H₄³⁺ as a triangle with a tail: a two-sided bound from Temple's inequality, with the next level bounded by Sturmians

An electron moves around these fixed nuclei, with positions (x, y, z) in bohr:
  1: charge 1 at (0.18, 0, 0)
  2: charge 1 at (−0.69, 0.5, 0)
  3: charge 1 at (−0.69, −0.5, 0)
  4: charge 1 at (1.2, 0, 0)
E is the ground-state energy. In atomic units, without the constant repulsion between the nuclei, H = −∇²/2 + V, where V is the sum over the nuclei of −(charge)/(distance from the nucleus). Write Δ for ∇².
A variational calculation with many Gaussians gives E ≈ −3.2195 (computed). It guides the search, but the proof does not rely on it. The task is to bound E from both sides, without a basis set. Proved bounds are rounded outwards at each step, and the window comes from the printed bounds.

Let E₁ be the next level among states that are even in y and z, as the lowest one is. On these states (H − E)(H − E₁) ≥ 0, as no level lies between. For a trial state with mean ⟨H⟩ < E₁ and variance σ² = ⟨H²⟩ − ⟨H⟩², that gives
  ⟨H⟩ − σ²/(E₁ − ⟨H⟩) ≤ E ≤ ⟨H⟩ (Temple's inequality).
E₁ may be replaced by a proved lower bound that is still above ⟨H⟩, but not by a variational estimate, which is too high. So first bound E₁ from below.

Let T = (k² − ∇²)/2. By the Birman–Schwinger principle, H has as many levels below −k²/2 as −kT⁻¹V has eigenvalues above k. For one nucleus of charge Z, that operator's eigenvalues are Z/n, and its eigenfunctions are the Sturmians of shell n, which are hydrogen-like orbitals that all have the exponent k. Keep the shells n ≤ N on each nucleus, and raise its other eigenvalues to Z/(N + 1). In the inner product ⟨f|T|g⟩, that gives
  −kT⁻¹V ≤ C + F,
where the number C is the sum of Z/(N + 1) over the nuclei, and F is the sum of Z(1/n − 1/(N + 1)) times the projection on each shell that is kept. F has finite rank, so its eigenvalues are those of a small matrix of the Sturmians' overlaps. These are polynomials times exponentials, such as (1 + kR) exp(−kR) for two 1s Sturmians a distance R apart. If C plus F's second largest eigenvalue on these states is at most k, then E₁ ≥ −k²/2. Each step tries one more shell on each group of nuclei, up to N = 3, and keeps the best if it gains enough. Here are the smallest such k, rounded up, as shells are added, where N is listed for the groups of nuclei {1}, {2, 3} and {4}:
  N | size of the matrix | C | k | F's two largest eigenvalues | −k²/2, rounded down
  1, 1, 1 | 3 | 2.000 | 2.52 | 0.818, 0.516 | −3.18
  2, 1, 1 | 5 | 1.833 | 2.46 | 0.968, 0.619 | −3.03
  1, 2, 1 | 6 | 1.667 | 2.28 | 1.150, 0.604 | −2.60 (kept)
  1, 1, 2 | 5 | 1.833 | 2.47 | 0.906, 0.629 | −3.06
  2, 2, 1 | 8 | 1.500 | 2.23 | 1.312, 0.722 | −2.49
  1, 3, 1 | 12 | 1.500 | 2.23 | 1.323, 0.725 | −2.49
  1, 2, 2 | 8 | 1.500 | 2.21 | 1.244, 0.707 | −2.45 (kept)
  2, 2, 2 | 10 | 1.333 | 2.16 | 1.414, 0.822 | −2.34
  1, 3, 2 | 14 | 1.333 | 2.15 | 1.425, 0.816 | −2.32 (kept)
  1, 2, 3 | 12 | 1.417 | 2.19 | 1.317, 0.768 | −2.40
  2, 3, 2 | 16 | 1.167 | 2.11 | 1.595, 0.941 | −2.23 (kept)
  1, 3, 3 | 18 | 1.250 | 2.13 | 1.500, 0.870 | −2.27
One more step, not shown, raises the bound by less than 5% of its distance from the computed E, so it is not kept. At k = 2.11, the condition was verified in interval arithmetic, which proves E₁ ≥ −2.23.

Terms that are alike share a coefficient, and are written as sums:
  Σ is over all the nuclei
  Σ_A is over nucleus 1
  Σ_B is over nuclei 2 and 3
  Σ_C is over nucleus 4
  Σ_K is over the pairs (1, 2) and (1, 3), 1.0 apart
  Σ_L is over the pair (1, 4), 1.0 apart
  Σ_M is over the pair (2, 3), 1.0 apart
  Σ_T is over the triple (1, 2, 3)
Inside a sum, a, b and d are the electron's distances from the first, second and third nucleus. So |∇a| = 1 and Δa = 2/a, and c = ∇a·∇b is the cosine of the angle between the directions to the two nuclei. Also r² = x² + y² + z².

Now take ψ = P, with P a combination of Slater-like functions, so that Hψ = VP − ΔP/2. The variance is the mean square of Hψ/ψ − ⟨H⟩, the deviation of the local energy. The tables of regions show where that is large, but do not steer the search. Each round scans a fixed list of functions, with exponents and constants sized from the variational calculation, skipping any that are nearly combinations of those in use. Of the candidates that do not raise ⟨H⟩ too far, it keeps the one that gives the least σ². The others shown are sampled afterwards, favouring a low σ² or ⟨H⟩ but leaving out near-ties with the one kept. These rounds are only computed, and the last state is then treated rigorously.

Using the computed E, draw an exponent at random near 0.9√(−2E), and round it. Start with equal orbitals on all the nuclei, P = Σ(exp(−2.4a)).
Then ⟨H⟩ ≈ −2.99 and σ² ≈ 4.1. Temple's correction is about 4.1/0.76 ≈ 5.4.

Round 1. The variance comes from these regions:
  region | probability | share of σ² | mean deviation there
  within 0.3 of nucleus 1 | 5% | 15% | 1.7
  within 0.3 of nucleus 2 or 3 | 7% | 43% | 2.9
  within 0.3 of nucleus 4 | 3% | 29% | 4
  elsewhere | 85% | 13% | −0.5
Some of the candidates have these Laplacians:
  f = Σ_M((a² − b²) exp(−4a) + (b² − a²) exp(−4b)), Δf = Σ_M((−24a + 8b²/a + 16a² − 16b² + 16bc) exp(−4a) + (8a²/b − 24b − 16a² + 16ac + 16b²) exp(−4b)).
  f = Σ_L(exp(−1.2a − 1.2b)/(a + b)), Δf = Σ_L((−2.4/(a(a + b)) − 2.4/(b(a + b)) + 2.88(1 + c)/(a + b) − 2/(a(a + b)²) − 2/(b(a + b)²) + 4.8(1 + c)/(a + b)² + 4(1 + c)/(a + b)³) exp(−1.2a − 1.2b)).
  f = exp(−2.4√(2 + r²)), Δf = (5.76r²/(2 + r²) + 2.4r²/((2 + r²)√(2 + r²)) − 7.2/√(2 + r²)) exp(−2.4√(2 + r²)).
  f = Σ_M(exp(−3a − 3b)), Δf = Σ_M((−6/a − 6/b + 18 + 18c) exp(−3a − 3b)).
  f = Σ_C(exp(−4a)), Δf = Σ_C((16 − 8/a) exp(−4a)).
With the coefficients that minimize σ² for each of the 90 candidates, the results include:
  function | its coefficient | ⟨H⟩ | σ²
  Σ_M((a² − b²) exp(−4a) + (b² − a²) exp(−4b)) | 0.39 | −3.042 | 2.58
  Σ_L(exp(−1.2a − 1.2b)/(a + b)) | no gain (meaning under about 1%)
  exp(−2.4√(2 + r²)) | 44 | −3.176 | 0.205
  Σ_M(exp(−3a − 3b)) | −3.9 | −2.990 | 3.78
  Σ_C(exp(−4a)) | −0.48 | −3.061 | 3.11
  Σ_T((a + b + d) exp(−0.8a − 0.8b − 0.8d)) | 3.8 | −3.138 | 0.283
Keep exp(−2.4√(2 + r²)). Rounded, P = Σ(exp(−2.4a)) + 40 exp(−2.4√(2 + r²)).
Then ⟨H⟩ ≈ −3.18 and σ² ≈ 0.21. Temple's correction is about 0.21/0.95 ≈ 0.22.

Round 2. The variance comes from these regions:
  region | probability | share of σ² | mean deviation there
  within 0.3 of nucleus 1 | 3% | 14% | −0.8
  within 0.3 of nucleus 2 or 3 | 4% | 12% | −0.1
  within 0.3 of nucleus 4 | 1% | 26% | 1.2
  in between | 91% | 48% | 0.02
  over 2 from every nucleus | 1% | under 0.5% | 0.27
Some of the candidates have these Laplacians:
  f = Σ_K(exp(−1.2a − 1.2b)), Δf = Σ_K((−2.4/a − 2.4/b + 2.88(1 + c)) exp(−1.2a − 1.2b)).
  f = x exp(−4√(0.5 + r²)), Δf = (16r²x/(0.5 + r²) + 4r²x/((0.5 + r²)√(0.5 + r²)) − 20x/√(0.5 + r²)) exp(−4√(0.5 + r²)).
  f = Σ_K((a² − b²) exp(−6a)), Δf = Σ_K((−36a + 12b²/a + 36a² − 36b² + 24bc) exp(−6a)).
  f = Σ_K(exp(−1.2a − 1.2b)/(a + b)), Δf = Σ_K((−2.4/(a(a + b)) − 2.4/(b(a + b)) + 2.88(1 + c)/(a + b) − 2/(a(a + b)²) − 2/(b(a + b)²) + 4.8(1 + c)/(a + b)² + 4(1 + c)/(a + b)³) exp(−1.2a − 1.2b)).
With the coefficients that minimize σ² for each of the 89 candidates, the results include:
  function | its coefficient | ⟨H⟩ | σ²
  Σ_K(exp(−1.2a − 1.2b)) | 3.6 | −3.208 | 0.0669
  x exp(−4√(0.5 + r²)) | −4.8 | −3.180 | 0.199
  Σ_K((a² − b²) exp(−6a)) | −0.083 | −3.175 | 0.186
  Σ_T(exp(−0.8a − 0.8b − 0.8d)) | 7.1 | −3.209 | 0.0732
  Σ_K(exp(−1.2a − 1.2b)/(a + b)) | 1.3 | −3.193 | 0.124
Keep Σ_K(exp(−1.2a − 1.2b)). Rounded, P = Σ(exp(−2.4a)) + 40 exp(−2.4√(2 + r²)) + 3.6 Σ_K(exp(−1.2a − 1.2b)).
Then ⟨H⟩ ≈ −3.209 and σ² ≈ 0.069. Temple's correction is about 0.069/0.98 ≈ 0.070.

Round 3. The variance comes from these regions:
  region | probability | share of σ² | mean deviation there
  within 0.3 of nucleus 1 | 4% | 7% | 0.01
  within 0.3 of nucleus 2 or 3 | 4% | 8% | −0.11
  within 0.3 of nucleus 4 | 1% | 15% | 0.3
  in between | 90% | 70% | within ±0.005
  over 2 from every nucleus | 1% | under 0.5% | 0.18
Some of the candidates have these Laplacians:
  f = Σ_L((a − b) exp(−2.4a)), Δf = Σ_L((2/a − 2/b − 9.6 + 4.8b/a + 5.76a − 5.76b + 4.8c) exp(−2.4a)).
  f = x² exp(−4√(2 + r²)), Δf = (2 + 16r²x²/(2 + r²) + 4r²x²/((2 + r²)√(2 + r²)) − 28x²/√(2 + r²)) exp(−4√(2 + r²)).
  f = Σ_L(ab exp(−3a − 3b)), Δf = Σ_L((2a/b + 2b/a − 6a(2 + c) − 6b(2 + c) + 2c + 18ab(1 + c)) exp(−3a − 3b)).
With the coefficients that minimize σ² for each of the 88 candidates, the results include:
  function | its coefficient | ⟨H⟩ | σ²
  Σ_L((a − b) exp(−2.4a)) | 0.16 | −3.2093 | 0.0646
  x² exp(−4√(2 + r²)) | 340 | −3.2159 | 0.0263
  Σ_L(ab exp(−3a − 3b)) | 14 | −3.2125 | 0.0486
  Σ_L(exp(−1.2a − 1.2b)/(a + b)) | 1.0 | −3.2090 | 0.0561
Keep x² exp(−4√(2 + r²)). Rounded, P = Σ(exp(−2.4a)) + 40 exp(−2.4√(2 + r²)) + 4 Σ_K(exp(−1.2a − 1.2b)) + 300x² exp(−4√(2 + r²)).
Then ⟨H⟩ ≈ −3.215 and σ² ≈ 0.027. Temple's correction is about 0.027/0.99 ≈ 0.027.

Round 4. The variance comes from these regions:
  region | probability | share of σ² | mean deviation there
  within 0.3 of nucleus 1 | 4% | 18% | −0.13
  within 0.3 of nucleus 2 or 3 | 5% | 8% | −0.14
  within 0.3 of nucleus 4 | 1% | 10% | within ±0.05
  elsewhere | 90% | 64% | 0.01
Some of the candidates have these Laplacians:
  f = Σ_K(exp(−3a − 3b)), Δf = Σ_K((−6/a − 6/b + 18 + 18c) exp(−3a − 3b)).
  f = exp(−4√(0.5 + r²)), Δf = (16r²/(0.5 + r²) + 4r²/((0.5 + r²)√(0.5 + r²)) − 12/√(0.5 + r²)) exp(−4√(0.5 + r²)).
  f = Σ_K((a + b) exp(−1.2a − 1.2b)), Δf = Σ_K((2/a − 2.4(a + b)/a + 2/b − 2.4(a + b)/b − 4.8(1 + c) + 2.88(1 + c)(a + b)) exp(−1.2a − 1.2b)).
  f = Σ_K((a − b) exp(−2.4a)), Δf = Σ_K((2/a − 2/b − 9.6 + 4.8b/a + 5.76a − 5.76b + 4.8c) exp(−2.4a)).
  f = exp(−4√(2 + r²)), Δf = (16r²/(2 + r²) + 4r²/((2 + r²)√(2 + r²)) − 12/√(2 + r²)) exp(−4√(2 + r²)).
  f = Σ_M(exp(−2a − 2b)), Δf = Σ_M((−4/a − 4/b + 8 + 8c) exp(−2a − 2b)).
With the coefficients that minimize σ² for each of the 87 candidates, the results include:
  function | its coefficient | ⟨H⟩ | σ²
  Σ_K(exp(−3a − 3b)) | −3.8 | −3.2174 | 0.0170
  exp(−4√(0.5 + r²)) | 2.7 | −3.2161 | 0.0253
  Σ_K((a + b) exp(−1.2a − 1.2b)) | 0.34 | −3.2156 | 0.0258
  Σ_K(exp(−1.2a − 1.2b)/(a + b)) | −1.2 | −3.2172 | 0.0176
  Σ_K((a − b) exp(−2.4a)) | no gain
  exp(−4√(2 + r²)) | 150 | −3.2176 | 0.0199
  Σ_M(exp(−2a − 2b)) | 1.2 | −3.2161 | 0.0232
Keep Σ_K(exp(−3a − 3b)). Rounded, P = Σ(exp(−2.4a)) + 30 exp(−2.4√(2 + r²)) + 5.5 Σ_K(exp(−1.2a − 1.2b)) + 330x² exp(−4√(2 + r²)) − 3.8 Σ_K(exp(−3a − 3b)).
Then ⟨H⟩ ≈ −3.217 and σ² ≈ 0.017. Temple's correction is about 0.017/0.99 ≈ 0.017.

Round 5. The variance comes from these regions:
  region | probability | share of σ² | mean deviation there
  within 0.3 of nucleus 1 | 4% | 6% | −0.09
  within 0.3 of nucleus 2 or 3 | 5% | 17% | −0.15
  within 0.3 of nucleus 4 | 1% | 16% | within ±0.05
  elsewhere | 90% | 61% | 0.01
Some of the candidates have these Laplacians:
  f = Σ_K(a² exp(−2.4b)), Δf = Σ_K((6 − 4.8a²/b + 5.76a² − 9.6ac) exp(−2.4b)).
  f = x exp(−4√(2 + r²)), Δf = (16r²x/(2 + r²) + 4r²x/((2 + r²)√(2 + r²)) − 20x/√(2 + r²)) exp(−4√(2 + r²)).
  f = Σ_A(exp(−2.4a)/(2 + a)), Δf = Σ_A((−4.8/(a(2 + a)) + 5.76/(2 + a) − 2/(a(2 + a)²) + 4.8/(2 + a)² + 2/(2 + a)³) exp(−2.4a)).
  f = Σ_L(a exp(−2.4b)), Δf = Σ_L((2/a − 4.8a/b + 5.76a − 4.8c) exp(−2.4b)).
  f = Σ_B(a³ exp(−2.4a)), Δf = Σ_B((12a − 19.2a² + 5.76a³) exp(−2.4a)).
  f = Σ_C(exp(−2.4a)), Δf = Σ_C((5.76 − 4.8/a) exp(−2.4a)).
With the coefficients that minimize σ² for each of the 86 candidates, the results include:
  function | its coefficient | ⟨H⟩ | σ²
  Σ_K(a² exp(−2.4b)) | no gain
  x exp(−4√(2 + r²)) | 130 | −3.2185 | 0.0117
  Σ_A(exp(−2.4a)/(2 + a)) | no gain
  Σ_L(a exp(−2.4b)) | −0.28 | −3.2177 | 0.0108
  Σ_B(a³ exp(−2.4a)) | no gain
  Σ_C(exp(−2.4a)) | −0.22 | −3.2173 | 0.0145
Keep Σ_L(a exp(−2.4b)). Rounded, P = Σ(exp(−2.4a)) + 26 exp(−2.4√(2 + r²)) + 4.6 Σ_K(exp(−1.2a − 1.2b)) + 270x² exp(−4√(2 + r²)) − 3.5 Σ_K(exp(−3a − 3b)) − 0.3 Σ_L(a exp(−2.4b)).
Then ⟨H⟩ ≈ −3.218 and σ² ≈ 0.011. Temple's correction is about 0.011/0.99 ≈ 0.011.
One more round still finds a gain, but only five rounds were planned, so stop here.

For the last state kept, integration with interval arithmetic on boxes, with separate bounds at the nuclei and far away, gives −3.2185 ≤ ⟨H⟩ ≤ −3.2168 and σ² ≤ 0.0111. Temple's correction is at most 0.0111/0.986 ≤ 0.0113, which proves −3.2298 ≤ E ≤ −3.2168, a window of 0.013.